Zero-point energy of HNS with the exact kinetic energy

In HNS, let ρ₁ and ρ₂ be the vectors from the central N to H and S, in units of 1.028 and 1.563 Å, and θ the angle between them. Put uᵢ = 1/|ρᵢ|, zᵢ = 1 − uᵢ and d = cos θ + 0.34. With the commonest isotopes and the centre of mass removed, in cm⁻¹,

H = −15.83∇₁² − 0.2158∇₂² − (1.067∇₁ + 0.702∇₂)² + V₁ + V₂ + (15.83u₁² + 0.2158u₂²)(1520d² − 40d³) + W,
V₁ = 161000z₁² − 39000z₁³ + 20000z₁⁶,
V₂ = 436000z₂² − 482000z₂³ + 10000000z₂⁶,
W = 3500z₁z₂ − 18z₁u₁d − 48000z₂u₁d.

The potential was fitted to B3LYP/def2-TZVPP gradients near equilibrium, except for the sixth powers, which were added to keep each Vᵢ above most of its quadratic term. The rounded numbers define H. Bound the lowest of its levels E₀ ≤ E₁ ≤ … with zero angular momentum. All claims are about this model, not about experiment.

Bounds, including any figure marked "at least", are rounded outwards (lower ones down, upper ones up), and the coefficients of inequalities in the safe direction. Gaps and percentages come from the printed bounds.

Three steps lead to a solvable operator below H. The term with the sum of gradients is the central N atom's kinetic energy, which is nonnegative and is dropped. By Sturm's theorem V₁ ≥ 137000z₁² and V₂ ≥ 353000z₂². And completing squares, 3500z₁z₂ ≥ −472z₁² − 6490z₂², −18z₁u₁d ≥ −0.027z₁² − 190·15.83u₁²d² and −48000z₂u₁d ≥ −192000z₂² − 190·15.83u₁²d²; the bend on the other bond is lowered by the same 380d², to match.

At zero angular momentum ψ depends only on the lengths ρᵢ and on c = cos θ, and on ρ₁ρ₂ψ each −∇ᵢ² acts as −∂²/∂ρᵢ² + uᵢ²L², with L² = −∂_c(1 − c²)∂_c. What is left therefore separates, since both bonds see the same angular operator L² + 1140d² − 40d³. Its lowest levels λ are at least 30.89 and 92.96, as found in Legendre polynomials with the potential among high degrees replaced by its minimum.

Each bond is then a Kratzer problem k(−∂²/∂ρ² + λu²) + Dz², with levels D(1 − g/n²) for g = D/k and n = v + ½ + √(g + λ + ¼), v = 0, 1, …. For N–H, k = 15.83 and D = 137000 − 472 − 0.027 = 136527.973, so g ≈ 8624.64 and the lowest has n − √g ≈ 0.667505 and an energy of at least 1941.65. For N–S, k = 0.2158 and D = 353000 − 6490 − 192000 = 154510, so g ≈ 715987 and the lowest has n − √g ≈ 0.518401 and an energy of at least 189.14. Adding the two bonds' energies at the same λ, for quanta (v₁, v₂, angular), gives E₀ ≥ 2130.79 from (0, 0, 0), E₁ ≥ 2494.68 from (0, 1, 0), E₂ ≥ 2857.28 from (0, 2, 0) and E₃ ≥ 3097.31 from (0, 0, 1) (100 ms).

That bound on E₀ is 635 under the best upper bound below, or 23% of E₀. In the best trial state below (uncertified), the central atom's kinetic energy accounts for 258 of it, the lowered stretching curves for 173 and the cross terms for 182; the other 22 is gained by relaxing the state.

Temple's inequality needs a bound on E₁ above E₀ ≈ 2765.3, and 2494.68 is below it. Call the separable operator H₀. The levels of H₀ + t(H − H₀) rise with t, so a lower bound at one t holds at all larger t, and for H. If at some t a level's Ritz value is under the known bound on the next, Lehmann's method bounds that level and all lower ones from below. Starting from the separable state (0, 3, 0), with 520 functions (31 s):

t | known | Ritz value of the level beneath, at this t | new bounds
0.08 | E₄ ≥ 3218.6 | 3168.4 | E₃ ≥ 3162.4
0.12 | E₃ ≥ 3162.4 | 3112.7 | E₂ ≥ 3112.3
0.42 | E₂ ≥ 3112.3 | 3071.2 | E₁ ≥ 3070.9

Now take ρ₁^97.6 exp(−97ρ₁) ρ₂^784.8 exp(−784ρ₂) (1 − cos θ)^23(1 + cos θ)^11 times a polynomial in ρ₁, ρ₂ and cos θ. All integrals are rational multiples of its norm (4.4 s). The Ritz energy ε is an upper bound, and with E₁ ≥ 3070.9 and the variance σ², Temple's lower bound is ε − σ²/(3070.9 − ε), provided that the denominator is positive.

degree | functions | ε | σ² | Temple's bound | gap/E₀
0 | 1 | 2797 | 76100 | 2519 | 10%
2 | 10 | 2769 | 11220 | 2730 | 1.4%
4 | 35 | 2765.6 | 1595 | 2760.3 | 0.19%
6 | 84 | 2765.4 | 344.9 | 2764.1 | 0.047%
8 | 165 | 2765.30 | 97.16 | 2764.97 | 0.012%
10 | 286 | 2765.29 | 32.19 | 2765.17 | 0.0043%

So 2765.17 ≤ E₀ ≤ 2765.29 for HNS. The harmonic frequencies of this H are 3307.0, 1226.2 and 1078.0, and half their sum, 2805.6, is too high by at least 40. The best state has ⟨z₁⟩ = 0.0156, ⟨z₂⟩ = 0.00223 and ⟨d⟩ = −0.0014, uncertified.

Gaps and ratios use the printed bounds unless stated. Intermediate decimals and uncertified values are each rounded from full precision. The final lower bound is the row of degree 10.